The magnetization curve of the spin-(3/2, ½) Heisenberg ladder with unequal legs

Each cell n ∈ ℤ has spins aₙ and bₙ of lengths 3/2 and ½ (ħ = 1), and

H = H₀ − h Sᶻ_total, with H₀ = Σₙ [aₙ·aₙ₊₁ + 0.5 bₙ·bₙ₊₁ + 2 aₙ·bₙ].

Bound M, the ground state's Sᶻ per cell, for h ≥ 0.

Bounds on energies, M and h are rounded outwards (lower ones down, upper ones up). Widths come from the printed bounds.

Let e(h) be the ground-state energy per cell. At h = 4.2, the translates of

K = 0.6 a₁·a₂ + 0.4 a₂·a₃ + 0.5 b₁·b₂ + 0.5 a₁·b₁ + 1.5 a₂·b₂ − 1.1 aᶻ₁ − 2.6 aᶻ₂ − 0.5 aᶻ₃ − bᶻ₁ − 3.2 bᶻ₂

add up to H. The lowest sectors of K begin at −6.600 for total Sᶻ = ½ (46 states), −6.850 for 3/2 (38), −6.9133 for 5/2 (25) and −6.678 for 7/2 (13). So e(4.2) ≥ −6.914.

Below, L ≤ e comes in the same way from clusters of up to eight spins, with optimized weights. These are separate certificates, which are not printed, and L(4.2) = −6.767 improves on the bound from K. A matrix-product state with ⟨H₀⟩ ≤ ε and magnetization m (both rounded safely) gives e ≤ U = ε − hm, rounded up. Reversing all spins shows that M ≥ 0 for h > 0. A ground state at h is a trial state at h′, so (h′ − h)M ≤ U(h) − L(h′), and the best h′ on each side gives the last column. A cluster certificate proves M = 2 for h > 7.792.

h | ε | m | U | L | proved M
0 | −4.9575 | 0 | −4.9575 | −5.119 | within ±0.20
0.6 | −4.9275 | 0.0719 | −4.9706 | −5.124 | 0 to 0.31
1.2 | −4.8188 | 0.1921 | −5.0493 | −5.19 | 0 to 0.44
1.8 | −4.6209 | 0.3236 | −5.2033 | −5.339 | 0.06 to 0.56
2.4 | −4.326 | 0.4639 | −5.4393 | −5.566 | 0.20 to 0.71
3 | −3.9316 | 0.6099 | −5.7613 | −5.87 | 0.35 to 0.84
3.6 | −3.4361 | 0.76 | −6.1721 | −6.287 | 0.50 to 1.00
4.2 | −2.8346 | 0.9142 | −6.6742 | −6.767 | 0.67 to 1.15
4.8 | −2.1285 | 1.071 | −7.2693 | −7.362 | 0.83 to 1.29
5.4 | −1.3093 | 1.2316 | −7.9599 | −8.049 | 0.99 to 1.43
6 | −0.3772 | 1.3951 | −8.7478 | −8.812 | 1.16 to 1.59
6.6 | 0.6732 | 1.5619 | −9.6353 | −9.701 | 1.37 to 1.73
7.2 | 1.8561 | 1.7332 | −10.6229 | −10.673 | 1.53 to 1.84
7.8 | 3.875 | 2 | −11.725 | −11.725 | 2

The trial magnetization rises at every step of this grid until it saturates.

At h = 3.6, the rows 2.4 and 4.2 give (−5.566 + 6.1721)/1.2 ≤ M ≤ (−6.1721 + 6.767)/0.6. That interval depends on the cluster (a run of sites in the order a₁, b₁, a₂, …) as follows. The row a₁…a₃ beats the −6.914 of K on the same cluster, because K has simple weights in place of the optimal ones.

best of up to three clusters of each length, by the sum of both L | L(2.4) | L(4.2) | M(3.6) | width, as a part of saturation | time
a₁…b₂ | −6.065 | −7.132 | 0.08 to 1.60 | 76% | 0.04 s
a₁…a₃ | −5.703 | −6.907 | 0.39 to 1.23 | 42% | 0.3 s
a₁…b₃ | −5.652 | −6.848 | 0.43 to 1.13 | 35% | 0.5 s
a₁…a₄ | −5.584 | −6.793 | 0.49 to 1.04 | 28% | 2 s
first table (up to 8 spins) | −5.566 | −6.767 | 0.50 to 1.00 | 25% | 3 s

The rounded table can't prove an exactly flat plateau, but it limits how wide one can be. A state of magnetization M has ⟨H₀⟩ ≥ L + hM for every row of the first table. To be a ground state it must lie at or below every trial energy, which is possible only between the fields listed here for chosen values of M.

M | ⟨H₀⟩ ≥ | lowest h | highest h
0 | −5.119 | 0 | (−4.6209 + 5.119)/0.3236 ≤ 1.54
1 | −2.562 | (−2.562 + 3.4361)/(1 − 0.76) ≥ 3.64 | (−1.3093 + 2.562)/(1.2316 − 1) ≤ 5.41